Conserved strings in the cluster model in a field on the complete bipartite graph of 2 + 3 sites

Each site has a spin ½ with Pauli matrices X, Y, Z, and a string is a product of these. Find the lowest eigenvalue E₀, and the next, of
  (a) H = −X₁Z₃Z₄Z₅ − X₂Z₃Z₄Z₅ − Z₁Z₂X₃ − Z₁Z₂X₄ − Z₁Z₂X₅ − X₁ − X₂ − X₃ − X₄ − X₅
  (b) H = −2X₁Z₃Z₄Z₅ − 2X₂Z₃Z₄Z₅ − 2Z₁Z₂X₃ − 2Z₁Z₂X₄ − 2Z₁Z₂X₅ − 3X₁ − X₂ − X₃ − X₄ − X₅
  (c) H = −X₁Z₃Z₄Z₅ − 2X₂Z₃Z₄Z₅ − Z₁Z₂X₃ − Z₁Z₂X₄ − Z₁Z₂X₅ − 3X₁ − X₂ − 3X₃ − 3X₄ − X₅
  (d) H = −X₁Z₃Z₄Z₅ − X₂Z₃Z₄Z₅ − 3Z₁Z₂X₃ − 3Z₁Z₂X₄ − 3Z₁Z₂X₅ − 2X₁ − 2X₂ − 2X₃ − 2X₄ − 2X₅

Lower bounds are rounded down. Percentages come from the rounded numbers as printed.

(a) A sum Σ aP of mutually anticommuting strings squares to Σ a², so it is at least −√(Σ a²). Splitting the terms into such groups,
  −X₁ − Z₁Z₂X₃ ≥ −√(1 + 1) = −√2
  −X₂ − Z₁Z₂X₄ ≥ −√(1 + 1) = −√2
  −X₃ − X₁Z₃Z₄Z₅ ≥ −√(1 + 1) = −√2
  −X₄ − X₂Z₃Z₄Z₅ ≥ −√(1 + 1) = −√2
  −X₅ − Z₁Z₂X₅ ≥ −2 (term by term)
and E₀ ≥ −2 − 4√2 ≥ −7.6569.

The independent strings q₁ = X₁X₂, q₂ = X₃X₄ and q₃ = X₃X₅ commute with each other and with every term, so each can be set to ±1. Since X₂Z₃Z₄Z₅ = q₁·X₁Z₃Z₄Z₅, Z₁Z₂X₄ = q₂·Z₁Z₂X₃, Z₁Z₂X₅ = q₃·Z₁Z₂X₃, X₂ = q₁·X₁, X₄ = q₂·X₃, X₅ = q₃·X₃,
  H = (−1 − q₁)X₁Z₃Z₄Z₅ + (−1 − q₂ − q₃)X₃ + (−1 − q₂ − q₃)Z₁Z₂X₃ + (−1 − q₁)X₁.
Here X₁Z₃Z₄Z₅ and X₃ anticommute, and Z₁Z₂X₃ and X₁ anticommute, while the two groups commute. In a sector both groups and their product are traceless, so each gives a square root with either sign.

Each row is a sector. Its lowest level is the constant, if any, minus the length of each vector of coefficients.
q₁ q₂ q₃ | coefficients of X₁Z₃Z₄Z₅, X₃ | coefficients of Z₁Z₂X₃, X₁ | lowest level
+ + + | (−2, −3) | (−3, −2) | −2√13 ≈ −7.211
+ + − | (−2, −1) | (−1, −2) | −2√5 ≈ −4.472
+ − + | (−2, −1) | (−1, −2) | −2√5 ≈ −4.472
+ − − | (−2, 1) | (1, −2) | −2√5 ≈ −4.472
− + + | (0, −3) | (−3, 0) | −6
− + − | (0, −1) | (−1, 0) | −2
− − + | (0, −1) | (−1, 0) | −2
− − − | (0, 1) | (1, 0) | −2

Each choice of the q's and of the roots' signs holds one state. So E₀ = −2√13 ≈ −7.2111, with one state. The next level is −6, and the gap is −6 + 2√13 ≈ 1.2111. The first bound was 6.2% too low.

(b) Grouping the terms,
  −3X₁ − 2Z₁Z₂X₃ ≥ −√(9 + 4) = −√13
  −X₂ − 2Z₁Z₂X₄ ≥ −√(1 + 4) = −√5
  −X₄ − 2X₁Z₃Z₄Z₅ ≥ −√(1 + 4) = −√5
  −X₅ − 2X₂Z₃Z₄Z₅ ≥ −√(1 + 4) = −√5
  −X₃ − 2Z₁Z₂X₅ ≥ −3 (term by term)
and E₀ ≥ −3 − 3√5 − √13 ≥ −13.3138.

As before,
  H = (−2 − 2q₁)X₁Z₃Z₄Z₅ + (−1 − q₂ − q₃)X₃ + (−2 − 2q₂ − 2q₃)Z₁Z₂X₃ + (−3 − q₁)X₁.

q₁ q₂ q₃ | coefficients of X₁Z₃Z₄Z₅, X₃ | coefficients of Z₁Z₂X₃, X₁ | lowest level
+ + + | (−4, −3) | (−6, −4) | −5 − 2√13 ≈ −12.211
+ + − | (−4, −1) | (−2, −4) | −2√5 − √17 ≈ −8.595
+ − + | (−4, −1) | (−2, −4) | −2√5 − √17 ≈ −8.595
+ − − | (−4, 1) | (2, −4) | −2√5 − √17 ≈ −8.595
− + + | (0, −3) | (−6, −2) | −3 − 2√10 ≈ −9.325
− + − | (0, −1) | (−2, −2) | −1 − 2√2 ≈ −3.828
− − + | (0, −1) | (−2, −2) | −1 − 2√2 ≈ −3.828
− − − | (0, 1) | (2, −2) | −1 − 2√2 ≈ −3.828

Each choice of the q's and of the roots' signs holds one state. So E₀ = −5 − 2√13 ≈ −12.2111, with one state. The next level is −3 − 2√10, and the gap is 2 − 2√10 + 2√13 ≈ 2.8865. The first bound was 9.0% too low.

(c) Grouping the terms,
  −3X₁ − Z₁Z₂X₃ ≥ −√(9 + 1) = −√10
  −X₂ − Z₁Z₂X₄ ≥ −√(1 + 1) = −√2
  −3X₃ − X₁Z₃Z₄Z₅ ≥ −√(9 + 1) = −√10
  −3X₄ − 2X₂Z₃Z₄Z₅ ≥ −√(9 + 4) = −√13
  −X₅ − Z₁Z₂X₅ ≥ −2 (term by term)
and E₀ ≥ −2 − √2 − 2√10 − √13 ≥ −13.3444.

As before,
  H = (−1 − 2q₁)X₁Z₃Z₄Z₅ + (−3 − 3q₂ − q₃)X₃ + (−1 − q₂ − q₃)Z₁Z₂X₃ + (−3 − q₁)X₁.

q₁ q₂ q₃ | coefficients of X₁Z₃Z₄Z₅, X₃ | coefficients of Z₁Z₂X₃, X₁ | lowest level
+ + + | (−3, −7) | (−3, −4) | −5 − √58 ≈ −12.616
+ + − | (−3, −5) | (−1, −4) | −√17 − √34 ≈ −9.954
+ − + | (−3, −1) | (−1, −4) | −√10 − √17 ≈ −7.285
+ − − | (−3, 1) | (1, −4) | −√10 − √17 ≈ −7.285
− + + | (1, −7) | (−3, −2) | −5√2 − √13 ≈ −10.677
− + − | (1, −5) | (−1, −2) | −√5 − √26 ≈ −7.335
− − + | (1, −1) | (−1, −2) | −√2 − √5 ≈ −3.650
− − − | (1, 1) | (1, −2) | −√2 − √5 ≈ −3.650

Each choice of the q's and of the roots' signs holds one state. So E₀ = −5 − √58 ≈ −12.6158, with one state. The next level is −5√2 − √13, and the gap is 5 − 5√2 − √13 + √58 ≈ 1.9392. The first bound was 5.8% too low.

(d) Grouping the terms,
  −2X₁ − 3Z₁Z₂X₃ ≥ −√(4 + 9) = −√13
  −2X₂ − 3Z₁Z₂X₄ ≥ −√(4 + 9) = −√13
  −2X₄ − X₂Z₃Z₄Z₅ ≥ −√(4 + 1) = −√5
  −2X₅ − X₁Z₃Z₄Z₅ ≥ −√(4 + 1) = −√5
  −2X₃ − 3Z₁Z₂X₅ ≥ −5 (term by term)
and E₀ ≥ −5 − 2√5 − 2√13 ≥ −16.6833.

As before,
  H = (−1 − q₁)X₁Z₃Z₄Z₅ + (−2 − 2q₂ − 2q₃)X₃ + (−3 − 3q₂ − 3q₃)Z₁Z₂X₃ + (−2 − 2q₁)X₁.

q₁ q₂ q₃ | coefficients of X₁Z₃Z₄Z₅, X₃ | coefficients of Z₁Z₂X₃, X₁ | lowest level
+ + + | (−2, −6) | (−9, −4) | −2√10 − √97 ≈ −16.173
+ + − | (−2, −2) | (−3, −4) | −5 − 2√2 ≈ −7.828
+ − + | (−2, −2) | (−3, −4) | −5 − 2√2 ≈ −7.828
+ − − | (−2, 2) | (3, −4) | −5 − 2√2 ≈ −7.828
− + + | (0, −6) | (−9, 0) | −15
− + − | (0, −2) | (−3, 0) | −5
− − + | (0, −2) | (−3, 0) | −5
− − − | (0, 2) | (3, 0) | −5

Each choice of the q's and of the roots' signs holds one state. So E₀ = −2√10 − √97 ≈ −16.1734, with one state. The next level is −15, and the gap is −15 + 2√10 + √97 ≈ 1.1734. The first bound was 3.2% too low.